Counting the levels of ON¹⁴⁺ under −5.12 at R = 5

An electron in ℝ³ has H = −½Δ − 8/r_A − 7/r_B in atomic units, with A and B fixed 5 apart. How many states, not counting spin, lie below E = −5.12?

Intervals for energies are rounded outwards (lower ends down, upper ends up). The percentage comes from the printed numbers.

The united atom, of charge 15, has n < 75/16 there, or 1 + 4 + 9 + 16 = 30 states. Separate atoms, each shifted by the other charge over R, have 1 + 4 = 5 on A under −93/25 and 1 + 4 = 5 on B under −88/25. The classical phase space holds 14.9. None of this is a proof.

With ξ = (r_A+r_B)/5, η = (r_B−r_A)/5 and axial angular momentum ±m, 2r_Ar_B(H + 5.12) splits into
X = −∂(ξ²−1)∂ + m²/(ξ²−1) + 64(ξ²−1) − 75ξ and Y = −∂(1−η²)∂ + m²/(1−η²) + 64(1−η²) − 5η.
Its positive prefactor keeps the number of negative directions, so each pair of eigenvalues with αᵢ + βⱼ < 0 is one level under −5.12, whose united-atom name has l = j+m and n = i+l+1. On Laguerre and Legendre series X and Y are diagonal plus squares. Dropping all squares gives αᵢ ≥ 16(2i+m+1) − m²/4 − 23625/256 and βⱼ ≥ l(l+1) − 5. Keeping the squares among the first N and L coefficients raises these floors, and setting the other coefficients to zero gives ceilings. That brackets the number of levels at each m:
N | L | m=0 | m=1 | m≥2 | states | time
0 | 0 | 0–20 | 0–12 | 0–11 | 0–66 | 1 ms
2 | 3 | 5–17 | 2–10 | 0–5 | 9–47 | 4 ms
3 | 5 | 6–13 | 2–6 | 0–2 | 10–29 | 5 ms
4 | 7 | 7–9 | 2–3 | 0 | 11–15 | 5 ms
5 | 9 | 7–8 | 2–3 | 0 | 11–14 | 6 ms
6 | 12 | 7 | 3 | 0 | 13 | 8 ms

Here are the eigenvalues, each certified to a unit in its last place, and the last β with which each α has a negative sum. All of them grow with m, so the first empty m ends the list.
m = 0: α = −63.2, −36.5, −5.2, …; β = 10.3, 19.6, 38.5, 46.1, 60.0, 66.2, …. −63.2 pairs up to 60.0 (1sσ to 5gσ); −36.5 pairs up to 19.6 (2sσ, 3pσ).
m = 1: α = −51.06, −21.89, …; β = 25.54, 34.13, 51.00, 57.51, …. −51.06 pairs up to 51.00 (2pπ to 4fπ).
m = 2: α = −38.7, …; β = 40.7, …. No sum is negative.
That makes exactly 7 + 2×(3) = 13 states.

Compared with the united atom, 5gσ has sunk below −5.12 while 3sσ, 3pπ, 3dδ, 4sσ, 4pσ, 4pπ, 4dσ, 4dπ, 4dδ, 4fδ and 4fφ have risen above −5.12. The last level in is 4fπ, in [−5.1256, −5.1255], and the first out is 4dσ, in [−4.9408, −4.9407]. Phase space was 15% too high.

At R = 2.5, X's last terms become 16(ξ²−1) − 37.5ξ, and Y's 16(1−η²) − 2.5η.
m = 0: α = −34.4, −23.2, −7.4, 11.7, …; β = 4.8, 9.0, 15.9, 20.5, 28.4, 38.2, …. −34.4 pairs up to 28.4 (1sσ to 5gσ); −23.2 pairs up to 20.5 (2sσ to 5fσ); −7.4 pairs up to 4.8 (3sσ).
m = 1: α = −30.4, −16.3, 1.3, …; β = 11.9, 15.3, 21.3, 28.7, 38.5, …. −30.4 pairs up to 28.7 (2pπ to 5gπ); −16.3 pairs up to 15.3 (3pπ, 4dπ).
m = 2: α = −25.8, −9.5, …; β = 18.6, 22.4, 29.7, …. −25.8 pairs up to 22.4 (3dδ, 4fδ).
m = 3: α = −20.8, …; β = 25.7, …. No sum is negative.
That makes exactly 10 + 2×(6 + 2) = 26 states. From R = 5, the list gains 3dδ, 3pπ, 3sσ, 4fδ, 4dπ, 4dσ, 5gπ and 5fσ.

At R = 10, X's last terms become 256(ξ²−1) − 150ξ, and Y's 256(1−η²) − 10η.
m = 0: α = −121.9, −63.3, −0.4, …; β = 21.3, 40.7, 81.7, 99.7, 137.5, …. −121.9 pairs up to 99.7 (1sσ to 4fσ); −63.3 pairs up to 40.7 (2sσ, 3pσ).
m = 1: α = −93.7, −32.8, …; β = 52.6, 71.3, 110.8, …. −93.7 pairs up to 71.3 (2pπ, 3dπ).
m = 2: α = −65.4, …; β = 83.8, …. No sum is negative.
That makes exactly 6 + 2×(2) = 10 states. From R = 5, the list loses 4fπ and 5gσ.